Sharing the kinetic energy among the terms of the Cornell potential for charmonium

In the continuum in three dimensions, H = −0.625∇² + V(r), in GeV and GeV⁻¹, for two quarks of mass 1.6, with V(r) = −0.25/r + 0.15r. Bound the lowest level E for ℓ = 0, ℓ = 1 and ℓ = 3 by splitting H into two one-term problems. Errors, in brackets, are relative to the kinetic energy.

Bounds are rounded outwards (lower ones down, upper ones up), and the scaled levels ε are rounded down. Errors come from the printed numbers.

Give each term a share x of T = −0.625∇². The lowest level of a sum is at least the sum of the lowest levels, which by scaling are 0.1ε/x for −0.25/r and 0.625·0.24^(2/3) x^(1/3) ε for 0.15r. Each ε is the level for coefficients of unit size. It depends on λ, where the centrifugal term is (λ² − ¼)/r². For −1/r, ε = −1/(1 + 2λ)². Validated node counts bound ε from below in the other cases. The best shares make ⟨T⟩ equal in the pieces' own ground states. Next, λ²/r² can have its own shares y, so that a piece's kinetic part is proportional to x(−d²/dr² − 1/(4r²)) + yλ²/r², and its own λ is λ√(y/x). The best y make the pieces agree on ⟨1/r²⟩ too. Moments are uncertified, as is a piece's slack, which is its energy in the true state minus its lowest level. Errors are measured from the middle of the true level's interval.

For ℓ = 0, λ = 0.5, and the true level has 0.4245623 < E < 0.4245624, ⟨T⟩ ≈ 0.242 and ⟨1/r²⟩ ≈ 0.619. With ε = −0.25 and 2.3381, equal shares give −0.0500 + 0.4479, or E ≥ 0.397 (11%), and ⟨T⟩ ≈ 0.100 and 0.299. Shares 0.32 and 0.68 give −0.07813 + 0.49627, or E ≥ 0.4181 (2.7%), with ⟨T⟩ ≈ 0.244 and 0.243, and ⟨1/r²⟩ ≈ 0.781 and 0.562. With both kinds of share:
term | x | y | own λ | ε | level | ⟨1/r²⟩ | share of slack
−0.25/r | 0.21 | 0.466 | 0.74482 | −0.161334 | −0.07683 | 0.631 | 77%
0.15r | 0.79 | 0.534 | 0.41108 | 2.23703 | 0.49915 | 0.632 | 23%
This sums to E ≥ 0.4223 (0.93%), so y removes 65% of the error. The radial function exp(−½(r/b)²) has ⟨H⟩ ≈ 0.9375/b² − 0.282095/b + 0.169257b. At b = 1.98 that is 0.23913 − 0.14247 + 0.33513, so E ≤ 0.4318 (3.0%). The radial function exp(−½(r/b)^1.5) has ⟨H⟩ ≈ 0.5289523/b² − 0.2232449/b + 0.22568632b. At b = 1.48 that is 0.2414866 − 0.1508411 + 0.3340158, so E ≤ 0.424662 (0.041%).

For ℓ = 1, λ = 1.5, and the true level has 0.7294393 < E < 0.7294394, ⟨T⟩ ≈ 0.299 and ⟨1/r²⟩ ≈ 0.137. With ε = −0.0625 and 3.36125, equal shares give −0.0125 + 0.6439, or E ≥ 0.631 (33%), and ⟨T⟩ ≈ 0.0250 and 0.429. Shares 0.144 and 0.856 give −0.04340 + 0.77033, or E ≥ 0.7269 (0.85%), with ⟨T⟩ ≈ 0.301 and 0.300, and ⟨1/r²⟩ ≈ 0.161 and 0.135. With both kinds of share:
term | x | y | own λ | ε | level | ⟨1/r²⟩
−0.25/r | 0.067 | 0.182 | 2.4722 | −0.0282992 | −0.042238 | 0.137
0.15r | 0.933 | 0.818 | 1.4045 | 3.27066 | 0.771407 | 0.138
This sums to E ≥ 0.72916 (0.093%), so y removes 89% of the error. The radial function r exp(−½(r/b)^1.6) has ⟨H⟩ ≈ 0.9131695/b² − 0.1476157/b + 0.2946886b. At b = 1.75 that is 0.2981778 − 0.0843518 + 0.5157051, so E ≤ 0.729532 (0.031%).

For ℓ = 3, λ = 3.5, and the true level has 1.16909827 < E < 1.16909828, ⟨T⟩ ≈ 0.423 and ⟨1/r²⟩ ≈ 0.0445. With ε = −0.015625 and 5.05092, equal shares give −0.0031 + 0.9676, or E ≥ 0.964 (48%), and ⟨T⟩ ≈ 0.00625 and 0.645. Shares 0.0607 and 0.9393 give −0.025741 + 1.193968, or E ≥ 1.16822 (0.21%), with ⟨T⟩ ≈ 0.424 and 0.424, and ⟨1/r²⟩ ≈ 0.0485 and 0.0443. With both kinds of share:
term | x | y | own λ | ε | level | ⟨1/r²⟩
−0.25/r | 0.024 | 0.0685 | 5.9130 | −0.0060788 | −0.0253283 | 0.0445
0.15r | 0.976 | 0.9315 | 3.4193 | 4.98856 | 1.1943895 | 0.0445
This sums to E ≥ 1.169061 (0.0088%), so y removes 96% of the error. The radial function r³ exp(−½(r/b)^1.7) has ⟨H⟩ ≈ 1.75771392/b² − 0.10312312/b + 0.39082863b. At b = 2.04 that is 0.42236494 − 0.05055055 + 0.79729041, so E ≤ 1.1691048 (0.0015%).